Barta's bound for the XY model on an 18-site fragment of the kagome lattice

For 18 spins 1/2, H = Σ (−SᵢˣSⱼˣ − SᵢʸSⱼʸ) over 26 bonds: the path 3–4–…–8, the path 11–12–…–16, 1–5, 1–6, 2–7, 2–8, 4–9, 5–9, 6–10, 7–10, 9–12, 9–13, 10–14, 10–15, 11–17, 12–17, 13–18, 14–18. Bound the lowest energy E with total Sᶻ = 0, and the step from E to the lowest energy with Sᶻ = 1.

Bounds are rounded outwards (lower ones down, upper ones up) unless marked “about”, and the stars' minima are rounded down. Errors and the step's range come from the printed bounds.

Every exchange element is −1/2, though the graph has odd loops, so E ≥ min Hψ/ψ for any ψ > 0 on the 48,620 configurations with 9 spins down. If a counts antiparallel bonds, ψ = 1 has Hψ/ψ = −0.5a. As a is at most 18 and averages 26×2×9×9/(18×17) = 234/17, −9 ≤ E ≤ −6.882.

Take ψ = tᵃ with t = 1.13. Exchanging an antiparallel bond's spins adds −½t^(the change in a) to the diagonal energy. The worst configuration at each a:
a | configurations | down spins of the worst | Hψ/ψ
18 | 2412 | {1,2,3,7,9,11,13,14,15} | −½(12 + 2t⁻¹ + 4t⁻²) ≥ −8.452
17 | 3744 | {1,2,3,7,9,10,11,13,14} | −½(2t + 11 + t⁻¹ + 3t⁻²) ≥ −8.248
16 | 5960 | {1,2,4,5,8,11,13,14,15} | −½(5t² + t + 7 + t⁻¹ + 2t⁻²) ≥ −8.483
15 | 7760 | {1,2,5,8,9,11,13,14,15} | −½(5t² + 3t + 6 + t⁻²) ≥ −8.279
14 | 7556 | {2,3,6,7,9,10,12,13,16} | −½(9t² + 2t + 3) ≥ −8.377
13 | 7256 | {1,2,5,8,9,12,13,14,15} | −½(t³ + 8t² + 2t + 2) ≥ −7.960
12 | 5460 | {1,2,5,8,9,12,13,15,16} | −½(2t³ + 8t² + 2t) ≥ −7.681
11 | 3860 | {1,2,5,6,7,9,12,13,16} | −½(2t⁴ + 2t³ + 5t² + 2) ≥ −7.266
10 | 2392 | {1,3,6,7,10,11,12,15,17} | −½(4t⁴ + 4t² + t + 1) ≥ −6.880
9 | 1156 | {2,3,4,7,8,9,12,13,16} | −½(4t⁴ + t³ + 4t²) ≥ −6.537
8 | 712 | {1,6,7,10,11,12,15,16,17} | −½(4t⁴ + t³ + 3t²) ≥ −5.898
7 | 232 | {2,3,6,7,8,10,11,12,17} | −½(4t⁴ + t³ + 2t²) ≥ −5.260
6 | 92 | {1,3,4,5,6,10,14,15,16} | −½(4t⁴ + t³ + t²) ≥ −4.621
5 | 16 | {1,2,4…10} | −½(3t⁴ + t³ + t²) ≥ −3.806
4 | 12 | {1…9} | −½(4t⁴) ≥ −3.261
So E ≥ −8.483. Raising t worsens the row a = 16, and lowering it a = 18. Numerically, those values of a hold 24% and 27% of the true state's weight.

For comparison, a star of d bonds with Sᶻ = m has its lowest level at −Δ/4 − ½√((d+1)²/4 + (Δ² − 1)m²) if |m| ≤ (d − 1)/2, where Δ = 0 is the zz coupling. Its polarized states, at Δd/4, lie higher. H is half the sum of the stars of 1, 2, 3 and 4 bonds around every site, with the minima −2/4, −½√(1.5² − 1×0.5²), −4/4 and −½√(2.5² − 1×0.5²), so E ≥ ½(−2×0.5 − 6×0.708 − 2×1 − 8×1.225) = −8.524.

The eigenvector certifies −7.65434 ≤ E ≤ −7.65433. Barta's and Rayleigh's bounds, each optimized, with parameters counted after symmetry and errors relative to that upper end:
  tᵃ (1 parameter, 0.1 s): −8.466 (11%) and −7.474 (2.4%)
  a factor per bond (12 parameters, 0.3 s): −8.136 (6.3%) and −7.586 (0.89%)
  + pairs at distance 2 (28 parameters, 0.7 s): −7.868 (2.8%) and −7.641 (0.17%)
  + all pairs (57 parameters, 2 s): −7.735 (1.1%) and −7.65340 (0.012%)
Rayleigh's best t is about 1.256, and at its unrounded value Barta's bound is about −9.9.

With 8 spins down, such functions give [−7.677, −7.5713]. So by them alone the step lies between −7.677 + 7.6534 = −0.0236 and −7.5713 + 7.735 = 0.1637, which doesn't even show its sign. That sector's eigenvector certifies [−7.57270, −7.57269], and the two eigenvectors narrow the difference to [0.08163, 0.08165].